Three lower bounds compared for a hindered plane rotor

(a) A plane rotor has H = −d²/dθ² + V with V = −(1/10) cos θ + (1/5) cos 2θ, on 2π-periodic functions and in units of its rotational constant. E₀ is its lowest energy among states odd in θ. Bound E₀ by a solvable potential, by a factorization and by Temple's inequality.
(b) As in (a), with V = −2 cos θ + (1/5) cos 2θ.

Bounds are rounded outwards (lower ones down, upper ones up). Gaps, percentages and ratios of misses come from the rounded numbers as printed.

(a) Writing ψ = f(θ) sin θ turns H into −∇² + V on f, where ∇²f = f″ + 2f′ cot θ, with weight sin²θ, and V gains the constant 1. With c = cos θ ∈ [−1, 1] and the constant 1 included, V = 2c²/5 − c/10 + 4/5.

Without V, level n is n(n + 2). Since
  V − 19/24 = 2c²/5 − c/10 + 1/120 = (2/5)(c − 1/8)² + 1/480 ≥ 0
min–max gives E₀ ≥ 19/24.

For real W(θ), integrating ‖f′ + Wf‖² by parts gives H = A†A + U, with A = d/dθ + W and U = V + div W − W², where div W = W′ + 2W cot θ. As A†A ≥ 0, E₀ ≥ inf U, and a number lies under U if the difference can be written with no negative term. With W = ac sin θ, U = a²c⁴ + (−a² + 4a + 2/5)c² − c/10 + 4/5 − a, and inf U is largest near a = −0.0740. For W = −(c/15) sin θ,
  div W = 1/15 − 4c²/15 and W² = c²/225 − c⁴/225
  U = c⁴/225 + 29c²/225 − c/10 + 13/15
  U − 21/25 = c⁴/225 + 29c²/225 − c/10 + 2/75 = (3/32)(c − 8/15)² + c⁴/225 + 253c²/7200 ≥ 0
so E₀ ≥ 21/25 = 0.84.

Let E₁ be the next level in this sector. Without V, level n is n(n + 2). Since
  V − 3/4 = 2c²/5 − c/10 + 1/20 = (2/5)(c − 1/8)² + 7/160 ≥ 0
min–max gives E₁ ≥ 3 + 3/4 = 15/4. If E₁ ≥ ρ, then (H − E₀)(H − ρ) ≥ 0, so a state of mean energy η < ρ and variance σ² gives Temple's bounds η − σ²/(ρ − η) ≤ E₀ ≤ η.

For f = 1, (H − 4/5)f = 2c²/5 − c/10. Averaging over the normalized measure, ⟨cⁿ⁺²⟩/⟨cⁿ⟩ = (n + 1)/(n + 4) and odd moments vanish, so ⟨c²⟩ = 1/4 and ⟨c⁴⟩ = 1/8. Then
  (f, (H − 4/5)f) = ⟨2c²/5 − c/10⟩ = 1/10
  ‖(H − 4/5)f‖² = ⟨4c⁴/25 − 2c³/25 + c²/100⟩ = 1/50 + 1/400 = 9/400
so η = 4/5 + 1/10 = 9/10 and σ² = 9/400 − (1/10)² = 1/80. Thus E₀ ≥ 9/10 − (1/80)/(15/4 − 9/10) = 1021/1140 > 0.8956.

So 0.8956 ≤ E₀ ≤ 0.9000, a gap of 0.40% of the height above the bottom of the well (1.10). Numerically (uncertified) E₀ ≈ 0.89798. On the same scale the lower bounds 0.7916, 0.8400 and 0.8956 miss it by 9.7%, 5.3% and 0.22%, and the upper by 0.18%. Here Temple's inequality comes 0.05798/0.00238 ≈ 24 times closer than the factorization.

(b) With c = cos θ ∈ [−1, 1] and the constant 1 included, V = 2c²/5 − 2c + 4/5.

Without V, level n is n(n + 2). Since
  V + 4/5 = 2c²/5 − 2c + 8/5 = (1 − c)(8/5 − 2c/5) ≥ 0
min–max gives E₀ ≥ −4/5.

With W = (bc + a) sin θ, U = b²c⁴ + 2abc³ + (a² − b² + 4b + 2/5)c² + (−2ab + 3a − 2)c − a² − b + 4/5, and inf U is largest near a = 0.604 and b = −0.144. For W = (3/5 − 17c/120) sin θ,
  div W = −17c²/30 + 9c/5 + 17/120 and W² = −289c⁴/14400 + 17c³/100 − 979c²/2880 − 17c/100 + 9/25
  U = 289c⁴/14400 − 17c³/100 + 499c²/2880 − 3c/100 + 349/600
  U − 23/40 = (1 − c)[(49/2400)(c − 4/7)² + c²(373/2880 − 289c/14400)] ≥ 0
so E₀ ≥ 23/40 = 0.575.

Without V, level n is n(n + 2). Since
  V + 4/5 = 2c²/5 − 2c + 8/5 = (1 − c)(8/5 − 2c/5) ≥ 0
min–max gives E₁ ≥ 3 − 4/5 = 11/5.

For f = 1 + c/2, (H − 1)f = c³/5 − 3c²/5 − 3c/5 − 1/5. Averaging over the normalized measure, ⟨cⁿ⁺²⟩/⟨cⁿ⟩ = (n + 1)/(n + 4) and odd moments vanish, so ⟨c²⟩ = 1/4, ⟨c⁴⟩ = 1/8 and ⟨c⁶⟩ = 5/64. Then
  ‖f‖² = ⟨c²/4 + c + 1⟩ = 1/16 + 1 = 17/16
  (f, (H − 1)f) = ⟨c⁴/10 − c³/10 − 9c²/10 − 7c/10 − 1/5⟩ = 1/80 − 9/40 − 1/5 = −33/80
  ‖(H − 1)f‖² = ⟨c⁶/25 − 6c⁵/25 + 3c⁴/25 + 16c³/25 + 3c²/5 + 6c/25 + 1/25⟩ = 1/320 + 3/200 + 3/20 + 1/25 = 333/1600
so η = 1 + (−33/80)/(17/16) = 52/85 and σ² = (333/1600)/(17/16) − (33/85)² = 261/5780. Thus E₀ ≥ 52/85 − (261/5780)/(11/5 − 52/85) = 7/12 > 0.5833.

So 0.5833 ≤ E₀ ≤ 0.6118, a gap of 1.2% of the height above the bottom of the well (2.40). Numerically (uncertified) E₀ ≈ 0.60113. On the same scale the lower bounds −0.8000, 0.5750 and 0.5833 miss it by 58%, 1.1% and 0.74%, and the upper by 0.44%. Here Temple's inequality comes 0.02613/0.01783 ≈ 1.5 times closer than the factorization.